An exciton in a spherical nanocrystal

An electron (1) and a hole (2) have the mass ratio m₂/m₁ = 1.5. In excitonic units, without image forces, H = −0.3∇₁² − 0.2∇₂² − 1/r₁₂, in the continuum ball r < 2, with ψ = 0 at its wall. Enclose E, the lowest L = 0 level.

Bounds are rounded outwards (lower ones, floors and orbital energies down, and upper ones and Ritz values up). Gaps and differences come from the printed numbers.

With T₁ and T₂ the kinetic terms, 0.4T₁ + 0.4T₂ − 1/r₁₂ is hydrogen-like with 1/μ = 0.4, so it's at least −μ/2 ≥ −1.250. The rest, with 0.6T₁ and 0.6T₂, has independent particles. Their orbitals, bounded by local energies and named as in hydrogen, put floors under the first levels. The last column is an estimate from above, from the largest basis below.
level | orbitals | their energies | floor | Ritz value
1 | 1s 1s | 0.444, 0.296 | −0.510 | 0.151
2 | 2p 2p | 0.908, 0.605 | 0.263 | 1.411
3 | 1s 2s | 0.444, 1.184 | 0.378 | 1.753
4 | 2s 1s | 1.776, 0.296 | 0.822 | 2.514
5 | 3d 3d | 1.494, 0.996 | 1.240 | 3.133
Given a floor ρ under level 2, Temple's inequality is E ≥ ⟨H⟩ − variance/(ρ − ⟨H⟩) for ⟨H⟩ < ρ. Lehmann's method optimizes it, and can use any later floor that exceeds the previous level's Ritz value, as at level 2.

Let x₁, x₂ and x₁₂ be the distances in units of the radius. Trial functions are (1 − x₁)(1 − x₂) times a polynomial Q in them.
Q = 1 has, in the unit ball, ⟨−½∇₁²⟩ = 5, ⟨−½∇₂²⟩ = 5 and ⟨1/x₁₂⟩ = 25/14. In H these count 0.15, 0.1 and −0.5 times. So ⟨H⟩ ≈ 0.7500 + 0.5000 − 0.8929, and E ≤ 0.358. That is above the floor 0.263, so Temple's bound is void.
Q = 3 + x₁ + x₂ − 3x₁₂ has ⟨−½∇₁²⟩ = 10725/1889, ⟨−½∇₂²⟩ = 10725/1889 and ⟨1/x₁₂⟩ = 4616/1889. So ⟨H⟩ ≈ 0.8516 + 0.5678 − 1.2218, and E ≤ 0.198. With variance 0.3508, Temple subtracts 0.3508/0.0654: E ≥ −5.17, which is weaker than level 1's floor.
Q = −7 − 7x₁ − 6x₂ + 13x₁₂ + 2x₁² + 2x₁x₂ + 3x₂² + 3x₁x₁₂ + x₂x₁₂ − 6x₁₂² has ⟨−½∇₁²⟩ ≈ 5.83879, ⟨−½∇₂²⟩ ≈ 5.92181 and ⟨1/x₁₂⟩ ≈ 2.62135. So ⟨H⟩ ≈ 0.8758 + 0.5922 − 1.3107, and E ≤ 0.158. With variance 0.1012, Temple subtracts 0.1012/0.1057: E ≥ −0.801, which is weaker than level 1's floor.

All Q up to a given degree, with gaps relative to ⟨1/r₁₂⟩ ≈ 1.33:
degree | functions | level whose floor is used | Lehmann lower | Ritz upper | relative gap | seconds, given the integrals
0 | 1 | – | no bound | 0.358 | – | 0.003
1 | 4 | 2 | −4.7 | 0.196 | 3.7 | 0.008
2 | 10 | 2 | −0.64 | 0.1566 | 0.60 | 0.007
3 | 20 | 2 | 0.03 | 0.15127 | 0.091 | 0.007
4 | 35 | 2 | 0.136 | 0.150702 | 0.011 | 0.01
5 | 56 | 2 | 0.1484 | 0.150649 | 0.0017 | 0.01
7 | 120 | 2 | 0.15043 | 0.150642 | 1.6e-4 | 0.02
9 | 220 | 2 | 0.150603 | 0.150642 | 2.9e-5 | 0.04
The first of these printed bounds to beat the floor −0.510 is at degree 3.

At degree 5, keeping only some powers of x₁₂, with the best Ritz value standing for E:
powers | functions | Lehmann | Ritz | E − Lehmann | Ritz − E
0 only | 21 | no bound | 0.298 | – | 0.15
0, 2, 4 | 34 | −6.9 | 0.191 | 7.1 | 0.040
0, 1 | 36 | −2.2 | 0.173 | 2.4 | 0.022

The best function's kinetic energies are 0.8801 and 0.6003 (uncertified). First-order theory gives π²/8 − 1.78607/2 ≈ 0.341, which misses a correlation energy of 0.19. As the radius varies:
radius | lower | upper
1.2 | 1.77022 | 1.77024
1.6 | 0.63244 | 0.63246
2 | 0.15060 | 0.15065